Effective mass along ∇x from the ground state's density, in a simple cubic lattice with space group Pa3̄

In the infinite continuum, H = −∇² + (∇²√ρ)/√ρ has ground state √ρ, where

ρ = 1 − 0.2 C₁
C₁ = cos(2x + y) − cos(2x − y) + cyclic

For small k along ∇x the lowest band is φ|k|². Bound φ = m/m*, which is also a mean-field condensate's superfluid fraction at this density. “+ cyclic” adds the two images, under x → y → z → x, of all the terms before it in its sum.

Bounds and percentage ranges are rounded outwards (lower limits down, upper ones up). Percentages come from the printed numbers.

For periodic u, the state √ρ exp(iκ(x + u)) has energy κ²J, where J = ⟨ρ|∇(x + u)|²⟩ is a mean over the cell. The best u is exact to order κ², so φ = min J. Subdividing the cell proves 0.07 ≤ ρ ≤ 1.93, so φ ≥ 0.07. By Cauchy–Schwarz, any conserved current also gives a lower bound. A uniform one gives φ ≥ 1/⟨1/ρ⟩ ≥ 0.82, and straight streamlines (Leggett) the mean of each line's harmonic mean, φ ≥ 0.89. At fixed x, ρ averages to 1, so no u(x) improves on φ ≤ 1.

Any u has a residual r = ∇·ρ∇(x + u), and correcting it would lower J by exactly ⟨r (−∇·ρ∇)⁻¹ r⟩. Replacing ρ there by its extremes puts the minimum between J − R/0.07 and J − R/1.93, where R = ⟨r (−∇²)⁻¹ r⟩. These twelve waves are needed, with −∇²f = tf:

wave | t | mean square
f₁ = cos 2x sin y | 5 | 1/4
f₂ = cos x sin 2z | 5 | 1/4
f₃ = sin 2x | 4 | 1/2
f₄ = cos 2x cos y sin z | 6 | 1/8
f₅ = cos x sin 2y cos z | 6 | 1/8
f₆ = sin x sin y sin 2z | 6 | 1/8
f₇ = sin 3x sin y sin 2z | 14 | 1/8
f₈ = cos 2x cos 3y sin z | 14 | 1/8
f₉ = cos x sin 2y cos 3z | 14 | 1/8
f₁₀ = sin 4x | 16 | 1/2
f₁₁ = sin 4x cos 2y | 20 | 1/4
f₁₂ = sin 2x cos 4z | 20 | 1/4

∇x·∇C₁ = −4 f₁ − 2 f₂. So u = 0 has r = 0.8 f₁ + 0.4 f₂ and R = 0.8²×(1/4)/5 + 0.4²×(1/4)/5 ≈ 0.04000, giving 0.428 ≤ φ ≤ 0.980, which gains nothing from below. Next vary u in f₁ and f₂.

−∇·(C₁∇f₁) = −3 f₄ + 3 f₆ − 7 f₇ + 7 f₈ − 4 f₁₀ + 5 f₁₁
−∇·(C₁∇f₂) = −f₃ − 3 f₅ − 3 f₆ − 7 f₇ + 7 f₉ + 5 f₁₂

With coefficients c₁ and c₂, J = 1 − 0.4 c₁ − 0.2 c₂ + 1.25 c₁² + 1.25 c₂². Near its minimum, u = 0.16 f₁ + 0.08 f₂ has J ≈ 0.9600 and
r = −0.016 f₃ − 0.096 f₄ − 0.048 f₅ + 0.048 f₆ − 0.336 f₇ + 0.224 f₈ + 0.112 f₉ − 0.128 f₁₀ + 0.16 f₁₁ + 0.08 f₁₂.
Then R ≈ 0.00280 (its largest parts being 36% from f₇, 18% from f₁₀ and 16% from f₈), so 0.920 ≤ φ ≤ 0.959. The best u has the symmetry of ∇x·∇ρ, and all such waves up to a cutoff give:

symmetrized waves in u | J ≤ | φ ≥ | φ ≤ | width/(1 − φ) | time
7 with t ≤ 5 | 0.960 | 0.920 | 0.959 | 89% | 1 ms
16 with t ≤ 9 | 0.960 | 0.923 | 0.959 | 82% | 1 ms
38 with t ≤ 17 | 0.958 | 0.946 | 0.957 | 25% | 2 ms
86 with t ≤ 29 | 0.9566 | 0.9537 | 0.9565 | 6.4% | 2 ms
193 with t ≤ 51 | 0.95633 | 0.95578 | 0.95631 | 1.2% | 5 ms
426 with t ≤ 86 | 0.956262 | 0.956184 | 0.956259 | 0.17% | 13 ms

So 1.045741 ≤ m*/m ≤ 1.045824. Second order in ρ − 1 gives 1 − 0.04000, which is provably too high, by 8.5% to 8.8% of 1 − φ.

Changing the modulation gives:

ρ | second order | certified φ
1 − 0.1 C₁ | 0.9900 | [0.9898, 0.9899]